A parabolic quantum dot with Dresselhaus coupling in a magnetic field

An electron in the continuum plane has H = ½π² + 2r² + 0.75(σ_xπ_x − σ_yπ_y), with π = p + 1.5(−y, x) for a field B = 3, Pauli matrices σ and ħ = m = e = 1. Enclose E, the second level with J = L_z − σ_z/2 = −3/2.

Bounds, including intermediate ones, are rounded outwards (lower ones down, upper ones up). Relative gaps and percentages come from the printed numbers.

The Fock–Darwin frequencies are Ω = √(4 + 2.25) = 2.5 and Ω ± B/2 = 4 and 1. With n₊ and n₋ circular quanta, L_z = n₊ − n₋ and the energy is 2.5 + 4n₊ + n₋. The coupling raises n₊ while turning ↓ to ↑, with the squared element (0.75·4)²(n₊ + 1)/2.5 = 3.6(n₊ + 1), and raises n₋ while turning ↑ to ↓, with 0.225(n₋ + 1). The sector is a chain with energies aᵢ and bonds bᵢ from i to i + 1:
i | n₊, n₋, spin | aᵢ | bᵢ²
0 | 0, 1, ↑ | 3.5 | 0.45
1 | 0, 2, ↓ | 4.5 | 3.6
2 | 1, 2, ↑ | 8.5 | 0.675
3 | 1, 3, ↓ | 9.5 | 7.2
4 | 2, 3, ↑ | 13.5 | 0.9
5 | 2, 4, ↓ | 14.5 | 10.8
6 | 3, 4, ↑ | 18.5 | 1.125
7 | 3, 5, ↓ | 19.5 | 14.4

Cutting the chain gives upper bounds. For lower bounds, Cauchy–Schwarz trades each bond b of the tail for shifts −w and −b²/w of its two sites. If the tail then stays above ε, there are at most as many levels below ε as negative pivots dᵢ = aᵢ − ε − bᵢ²/dᵢ₊₁.

Keep 3 sites, with w alternating between 0.16 and 0.82 from b₂ on. Site 3 becomes 9.5 − 0.82 − 0.675/0.16 ≥ 4.461, and site 4 becomes 13.5 − 0.16 − 7.2/0.82 ≥ 4.559. Every two sites these rise by 3.6 and 0.61. At ε = 4.235:
  d₂ = 4.265 − 0.16 ≈ 4.105
  d₁ = 0.265 − 3.6/4.105 ≈ −0.61198
  d₀ = −0.735 + 0.45/0.61198 ≈ 0.00032
With one negative pivot, E ≥ 4.235. The plain cut at ε = 4.252 has
  d₂ = 4.248
  d₁ = 0.248 − 3.6/4.248 ≈ −0.59946
  d₀ = −0.752 + 0.45/0.59946 ≈ −0.0013
With two negative pivots, E ≤ 4.252.

Keep 6 sites, with w alternating between 0.77 and 0.078 from b₅ on. Site 6 becomes 18.5 − 0.078 − 10.8/0.77 ≥ 4.3960259, and site 7 becomes 19.5 − 0.77 − 1.125/0.078 ≥ 4.3069230. Every two sites these rise by 0.32 and 2.1. At ε = 4.2360979:
  d₅ = 10.2639021 − 0.77 ≈ 9.4939
  d₄ = 9.2639021 − 0.9/9.4939 ≈ 9.1691044
  d₃ = 5.2639021 − 7.2/9.1691044 ≈ 4.47865638
  d₂ = 4.2639021 − 0.675/4.47865638 ≈ 4.113187255
  d₁ = 0.2639021 − 3.6/4.113187255 ≈ −0.611331576
  d₀ = −0.7360979 + 0.45/0.611331576 ≈ 0.00000018
With one negative pivot, E ≥ 4.2360979. The plain cut at ε = 4.2361001 has
  d₅ = 10.2638999
  d₄ = 9.2638999 − 0.9/10.2639 ≈ 9.1762139
  d₃ = 5.2638999 − 7.2/9.1762139 ≈ 4.47926257
  d₂ = 4.2638999 − 0.675/4.47926257 ≈ 4.113205452
  d₁ = 0.2638999 − 3.6/4.113205452 ≈ −0.6113299036
  d₀ = −0.7361001 + 0.45/0.6113299036 ≈ −0.0000000052
With two negative pivots, E ≤ 4.2361001.

In exact arithmetic, with gaps relative to the oscillator energy 2.5:
sites | first w | lower | upper | relative gap | seconds
2 | 0.88 | 4.23 | 4.84 | 0.24 | 0.04
3 | 0.16 | 4.235 | 4.252 | 0.0068 | 0.04
4 | 0.79 | 4.2360 | 4.2385 | 0.0010 | 0.04
5 | 0.095 | 4.236097 | 4.236126 | 1.2e-5 | 0.05
6 | 0.77 | 4.2360979 | 4.2361001 | 8.8e-7 | 0.04
8 | 0.76 | 4.23609799948 | 4.23609800011 | 2.5e-10 | 0.04

The eigenstate's weights on sites 0 to 5 are about 0.4049, 0.4875, 0.1037, 0.0035, 3.0e-4 and 3.0e-6 (uncertified). They give ⟨σ_z⟩ ≈ 0.018. Second-order perturbation theory from site 1 gives 4.5 + 0.45/1 − 3.6/4 ≈ 4.050, which is below the best lower bound by 7.4% of 2.5.

The lowest level at six values of J:
J | without the coupling | lower | upper
3/2 | 6.5 | 5.14478 | 5.14479
1/2 | 2.5 | 1.73699 | 1.73700
−1/2 | 2.5 | 2.15799 | 2.15800
−3/2 | 3.5 | 2.97584 | 2.97585
−5/2 | 4.5 | 3.83392 | 3.83393
−7/2 | 5.5 | 4.71334 | 4.71335
Of these, J = 1/2 is the lowest. Any other J has n₊ ≥ 2 or n₋ ≥ 4, so its quanta carry at least 4. Completing squares with a share 0.45 of that energy absorbs the coupling, and leaves at least 2.5 + 0.55·4 + min(−0.9/0.45, −0.225/0.45) ≥ 2.700, so J = 1/2 is the ground state.